Order of two Bloch levels at Y in a rectangular lattice with plane group p2mg

A particle in the infinite continuum has H = −∇² + V, with

V = 0.6 C₁ + 0.4 C₂
C₁ = sin x sin y
C₂ = sin x sin 2y

The coordinates are the phases bᵢ·r of the cell's reciprocal basis, so ∇² = ∂x² + 0.5∂y², with energies in units of ħ²b₁²/2m. Reciprocal vectors G = (h, j) have integer entries, and |G|² = h² + 0.5j².

At Bloch vector k = (0, 1/2), sector A is even under (x, y) → (−x + π, y) and (x + π, −y). Sector B is even under (−x + π, y), and odd under (−x, −y). Bound their lowest levels, E_A and E_B, and Δ = E_B − E_A.

Bounds are rounded outwards (lower ones down, upper ones up). Percentages and bounds on Δ come from the printed numbers.

Term by term V ≥ −(0.6×1 + 0.4×1) = −1, and subdividing the cell proves V ≥ v = −0.869.

Sector A has symmetrized waves of kinetic energy 0.125, 1.125, 1.125, …, of which nine are needed.

function | kinetic energy t | mean square
f₁ = cos(y/2) | 0.125 | 1/2
f₂ = sin x sin(y/2) | 1.125 | 1/4
f₃ = sin x sin(3y/2) | 2.125 | 1/4
f₄ = cos(5y/2) | 3.125 | 1/2
f₅ = cos 2x cos(y/2) | 4.125 | 1/4
f₆ = sin x sin(5y/2) | 4.125 | 1/4
f₇ = cos(7y/2) | 6.125 | 1/2
f₈ = cos 2x cos(5y/2) | 7.125 | 1/4
f₉ = cos 2x cos(7y/2) | 10.125 | 1/4

C₁f₁ = (1/2) f₂ + (1/2) f₃
C₂f₁ = (1/2) f₃ + (1/2) f₆
Vf₁ = 0.3 f₂ + 0.5 f₃ + 0.2 f₆
C₁f₃ = (1/4) f₁ − (1/4) f₄ − (1/4) f₅ + (1/4) f₈
C₂f₃ = (1/4) f₁ − (1/4) f₅ − (1/4) f₇ + (1/4) f₉
Vf₃ = 0.25 f₁ − 0.15 f₄ − 0.25 f₅ − 0.1 f₇ + 0.15 f₈ + 0.1 f₉

So f₁ has energy θ = 0.125, and squared couplings (after normalization) w₂ = 0.3²/2 = 0.045, w₃ = 0.5²/2 = 0.125 and w₆ = 0.2²/2 = 0.02. Orthogonal to f₁ and f₃, H ≥ t + v ≥ 1.125 − 0.869 = 0.256. So E = −0.076 is a lower bound if the Schur complement of H − E on f₁ and f₃ is nonnegative. Each other function lowers that by at most the product of its couplings over t + v − E, which leaves 1/2 × [[a, b], [b, c]], with
a = 0.201 − 0.045/0.332 − 0.02/3.332 ≥ 0.0594
c = 1.1005 − 0.0225/2.332 − 0.03125/3.332 − 0.01/5.332 − 0.01125/6.332 − 0.005/9.332 ≥ 1.0772
b = 0.25
As a > 0 and ac ≥ b², E_A ≥ −0.076. From above, f₁ + u f₃ has energy (0.125 + 0.5 u + 1.0625 u²)/(1 + 0.5 u²), and u = −0.24 gives E_A ≤ 0.065.

Sector B starts at t = 0.125, 1.125, 1.125, …, of which nine are needed.

function | t | mean square
g₁ = sin(y/2) | 0.125 | 1/2
g₂ = sin x cos(y/2) | 1.125 | 1/4
g₃ = sin(3y/2) | 1.125 | 1/2
g₄ = sin x cos(3y/2) | 2.125 | 1/4
g₅ = sin(5y/2) | 3.125 | 1/2
g₆ = cos 2x sin(y/2) | 4.125 | 1/4
g₇ = sin x cos(5y/2) | 4.125 | 1/4
g₈ = cos 2x sin(3y/2) | 5.125 | 1/4
g₉ = cos 2x sin(5y/2) | 7.125 | 1/4

C₁g₁ = (1/2) g₂ − (1/2) g₄
C₂g₁ = (1/2) g₄ − (1/2) g₇
Vg₁ = 0.3 g₂ − 0.1 g₄ − 0.2 g₇
C₁g₂ = (1/4) g₁ + (1/4) g₃ − (1/4) g₆ − (1/4) g₈
C₂g₂ = (1/4) g₃ + (1/4) g₅ − (1/4) g₈ − (1/4) g₉
Vg₂ = 0.15 g₁ + 0.25 g₃ + 0.1 g₅ − 0.15 g₆ − 0.25 g₈ − 0.1 g₉

Here θ = 0.125, and w₂ = 0.3²/2 = 0.045, w₄ = 0.1²/2 = 0.005 and w₇ = 0.2²/2 = 0.02. Keeping g₁ and g₂, with E = 0.027 below 1.125 − 0.869:
a = 0.098 − 0.005/1.229 − 0.02/3.229 ≥ 0.0877
c = 0.549 − 0.0625/0.229 − 0.01/2.229 − 0.01125/3.229 − 0.03125/4.229 − 0.005/6.229 ≥ 0.2599
b = 0.15
As a > 0 and ac ≥ b², E_B ≥ 0.027. From above, g₁ + u g₂ has energy (0.125 + 0.3 u + 0.5625 u²)/(1 + 0.5 u²), and u = −0.29 gives E_B ≤ 0.082.

So far −0.038 ≤ Δ ≤ 0.158, which leaves the order open. Now let P project on a sector's n functions of least kinetic energy, listed above or not. Ritz's upper bound ignores the rest. Schur's lower bound keeps the couplings to them, but lowers V to −0.869 among them. Aronszajn's lowers W = V + 0.869 ≥ 0 to WP(PWP)⁻¹PW, and also bounds the second level, which Temple's inequality needs.

sector | n | Ritz (upper) | Schur | Aronszajn | Temple | (upper − best lower)/splitting | time
A | 1 | 0.13 | −0.10 | −0.07 | −1.33 | 400% | 4 ms
A | 3 | 0.082 | −0.020 | −0.009 | −0.065 | 182% | 2 ms
A | 7 | 0.01749 | 0.01692 | 0.01693 | 0.01414 | 1.1% | 3 ms
A | 16 | 0.0169890 | 0.0169876 | 0.0169876 | 0.0169718 | 0.0028% | 4 ms
A | 36 | 0.01698769 | 0.01698768 | 0.01698768 | 0.01698768 | 2.0×10⁻⁵% | 6 ms
B | 1 | 0.13 | −0.04 | −0.02 | −0.41 | 300% | 5 ms
B | 3 | 0.077 | 0.063 | 0.064 | 0.028 | 26% | 4 ms
B | 7 | 0.0679 | 0.0667 | 0.0668 | 0.0613 | 2.2% | 4 ms
B | 16 | 0.0669610 | 0.0669585 | 0.0669586 | 0.0669189 | 0.0048% | 4 ms
B | 36 | 0.06695871 | 0.06695870 | 0.06695870 | 0.06695869 | 2.0×10⁻⁵% | 6 ms

Hence 0.04997101 ≤ Δ ≤ 0.04997103, and A is lower. Among all the levels at this k (uncertified), E_A is band 1 and E_B is band 2.

First-order perturbation theory gives Δ = 0, missing the splitting. Second order gives 0.125 − 0.045/1 − 0.125/2 − 0.02/4 ≈ 0.0125 for A, which is provably too low, by about 9.0% of |Δ|. For B it gives 0.125 − 0.045/1 − 0.005/2 − 0.02/4 ≈ 0.0725, which is provably too high, by about 11% of |Δ|.

Against E_B ≈ 0.066959, at n = 7 the Ritz value, 0.067850, is 0.000891 too high and the Schur bound, 0.066790, is 0.000169 too low. The omitted part of the state has mean kinetic energy 5.3 and mean potential −0.07 (uncertified), where the bound assumes −0.869. Giving every omitted function the least of their kinetic energies, 5.125, makes the Schur bound 0.066725, which multiplies its error by 1.4. Using the floor −1 instead makes the Schur bound 0.066757, which multiplies its error by 1.2.